CO¹³⁺ at a bond length of 0.6: a short moment bootstrap, with its complete proof

An electron moves around two fixed nuclei on the z axis: A, of charge 8, at z = −0.3, and B, of charge 6, at z = 0.3. Its distances are a from A and b from B. E is the ground-state energy. In atomic units, without the constant Coulomb energy between A and B,
  H = −∇²/2 + V, with V = −8/a − 6/b.
A large variational calculation gives a computed E, which guides the searches but is not used in the proofs. The task is to bound E from both sides without a basis set, by a proof that can be checked by hand.

Use the prolate spheroidal coordinates λ = 5(a + b)/3 and μ = 5(a − b)/3, and let p = λ² − μ², so that λ ≥ 1, −1 ≤ μ ≤ 1 and V = 20μ/(3p) − 140λ/(3p). The lowest state is unique and has no nodes, so it is a function of λ and μ. With Δ = ∇²,
  |∇λ|² = 100(λ² − 1)/(9p), |∇μ|² = 100(1 − μ²)/(9p), ∇λ·∇μ = 0, Δλ = 200λ/(9p), Δμ = −200μ/(9p).

Let ψ be the lowest state, ⟨X⟩ the mean of X with weight |ψ|², and g = ∇ ln ψ. For any function f, ⟨f(H − E)⟩ = 0, which after integrating by parts reads
  ⟨f|g|²/2 + f(V − E) − Δf/4⟩ = 0.
For any vector field Y, integrating by parts gives
  ⟨Y·g + div Y/2⟩ = 0,
where div(h∇v) = ∇h·∇v + hΔv. Here Y and ∇f must stay bounded near the charges, have no jumps, and grow at most like a power, so that no boundary term is left. The bootstrap keeps a few of these identities, forgets that they come from a wave function, and allows any probability distribution of the configuration and of g that satisfies them. The bound is the lowest energy of any allowed distribution. An identity that this distribution already satisfies can't improve it alone. One that it violates may not either, if other distributions tie with it. To prove a bound, add the identities with multipliers, so that f and Y become sums. Completing the square in g gives
  ⟨f(V − E) − Δf/4 + div Y/2 − |Y|²/(2f)⟩ ≤ 0, provided that f ≥ 0.
So if the function in these brackets is nowhere negative with E₀ in place of E, then (E − E₀)⟨f⟩ ≥ 0, and E ≥ E₀. “Proved” means that this was verified rigorously for all configurations by Bernstein subdivision. Proved bounds are rounded outwards, the window comes from the printed bounds, and its percentage is rounded up. Limits are for ε → 0⁺, and a vanishing probability can still add to a mean that is large there. The distributions are rounded, so they meet even the kept identities only to within about 3% of their terms.

Each round scans a list of 18 simple identities for single additions, taking each f with its matching Y. It also looks for groups, by adding all the identities up to some degree and, if they gain, dropping the least useful in turn. It sets aside additions that gain too little, are numerically doubtful, or would bring more than 6 new identities or 12 in all. Of the rest it keeps the one with the largest estimate of ln(old gap/new gap)/(n + 1), even if another has a better bound. Here n is the number of identities added, and the gap is to the computed E. Any other additions shown are picked afterwards, and only if their bounds are worse and don't nearly tie. The tests on the distributions also come afterwards, and play no part in the choice.

Start with (1) and (2):
  (1) f = 1: ⟨|g|²⟩/2 + 20⟨μ/p⟩/3 − 140⟨λ/p⟩/3 − E = 0.
  (2) Y = ∇λ: ⟨∇λ·g⟩ + 100⟨λ/p⟩/9 = 0.
With f = 1 and Y = 4.8∇λ, E ≥ −128 is proved.
The allowed distribution with the lowest energy is about this one (computed), which no wave function has:
  probability 1 at λ = 1/ε + 1, μ = 0 (far away, in the midplane), with g = −4.8∇λ
  probability 9.6ε at λ = 1, μ = ε − 1 (at A), with g = −4.8∇λ

Round 1. Some of the candidate identities, tested on this distribution with E = −128:
  (3) Y = μ∇μ: ⟨μ∇μ·g⟩ + 50⟨1/p⟩/9 − 50⟨μ²/p⟩/3 = 0.
    Here the left side is 0 + 26.7 − 80.0 ≈ −53.3.
  (4) f = μ: ⟨μ|g|²⟩/2 + 50⟨μ/p⟩/9 − 140⟨λμ/p⟩/3 + 20⟨μ²/p⟩/3 − E⟨μ⟩ = 0.
    Here the left side is 0 − 27 + 224 + 32 + 0 ≈ 229.
  (5) Y = μ∇λ: ⟨μ∇λ·g⟩ + 100⟨λμ/p⟩/9 = 0.
    Here the left side is 0 − 53.3 ≈ −53.3.
Adding identities to those kept so far would give (computed):
  (3): E ≥ −48
  (4) and (5): E ≥ −118
  (5): no gain (meaning under about 1% of what is left to gain)
Keep (3). The optimum is near f = 1 and Y = 2.72∇λ − 2.42μ∇μ.
The search goes on, and adds identities in three more rounds. A short proof is then sought for each round in turn, from the last back, and this is the latest round that gives one. The best bound proved along the way, by Bernstein subdivision, is E ≥ −42.72, with f = 1 − 0.196μ + 0.02λ² + 0.024μ² and Y = (2.336 + 0.27λ − 0.5μ)∇λ + (1.3 − 2.09μ − 0.64μ²)∇μ.

For a short proof, settle for E₀ = −49. Try larger and larger scales for the multipliers, rounding them to whole numbers one at a time and optimizing the rest again. The shortest proof found has f = 10 and Y = 27∇λ − 24μ∇μ. Then
  Δf = 0
  div Y = −200(4 − 9λ − 12μ²)/(3p)
  |Y|² = 8100(λ² − 1)/p + 6400μ²(1 − μ²)/p
  U = f(V − E₀) − Δf/4 + div Y/2 = −10(20(2 − μ − 6μ²) + 50λ − 147p)/(3p)
No term of f is negative, so it remains to show that 2fU ≥ |Y|². Multiply by D = 3(λ² − μ²), which is positive:
  2DU = −800 − 1000λ + 400μ + 2940λ² − 540μ²
  D|Y|² = −24300 + 24300λ² + 19200μ² − 19200μ⁴
  N = D(2fU − |Y|²) = 16300 − 10000λ + 4000μ + 5100λ² − 24600μ² + 19200μ⁴
Put λ = 1 + w and μ = 2v − 1, with 0 ≤ v ≤ 1 and w ≥ 0. Then
  N = 2000 − 47200v + 200w + 362400v² + 5100w² − 614400v³ + 307200v⁴
Rounding each coefficient down gives N ≥ 100Q, where
  Q = 20 − 472v + 2w + 3620v² + 51w² − 6150v³ + 3070v⁴ = 59(1 − 11v)²(1 − v)²/3 + 23v²(5 − 6v)²/2 + 67v²(1 − 2v)² + 1/3 + 2w + 5v²/6 + 51w² + 25v⁴/3
In the final forms, every term is a product of squares and of factors that are nonnegative in the allowed ranges, so N ≥ 0 everywhere, and E ≥ −49.

For an upper bound, try ψ = P exp(−S), with S = αλ and P a polynomial. With the parameters optimized (computed), a constant polynomial gives −34.52. Add up to three more terms, one at a time, for as long as each closes at least 5% of the gap to the computed E and leaves the working short.
For the first of them, 10 candidates are tried. The best, and a few of those that do clearly worse, would give:
  μ²: −38.05
  μ: −37.26
  λ³: −34.52
  λμ: −36.88
Keep μ².
The other nine are tried for the next term, and are listed in the same way:
  λ: −38.05
  λ²: −38.05
  μ: −41.21
Keep μ.
The other eight are tried for the next term, and are listed in the same way:
  λ: −41.21
  μ³: −42.09
  λ³: −41.21
  λμ²: −41.21
Keep μ³.

Take S = 5λ/2 and P = 2 + 6μ² − 3μ − 4μ³. By the variational principle E ≤ ⟨WP² + |∇P|²/2⟩/⟨P²⟩, where ⟨X⟩ is now the mean of X with weight exp(−2S). Here
  W = V + ΔS/2 − |∇S|²/2 = 5(125 − 68λ + 24μ − 125λ²)/(18p)
  P² = 4 − 12μ + 33μ² − 52μ³ + 60μ⁴ − 48μ⁵ + 16μ⁶
  |∇P|²/2 = 50(1 − 8μ + 23μ² − 24μ³ − 8μ⁴ + 32μ⁵ − 16μ⁶)/p
The volume element is proportional to λ² − μ², with μ from −1 to 1 and λ from 1 to ∞. Every integrand is then a polynomial times exp(−kλ), and the integrals Aₙ of λⁿ exp(−kλ) obey Aₙ = A₀ + nAₙ₋₁/k.
With the exact means, ⟨P²⟩ ≈ 21.855 and ⟨WP² + |∇P|²/2⟩ ≈ −919.68, which proves E ≤ −42.08.

Together, −49 ≤ E ≤ −42.08, a window of 6.92. The continuum starts at 0, so the state is bound, and the window is at most 17% of its binding energy.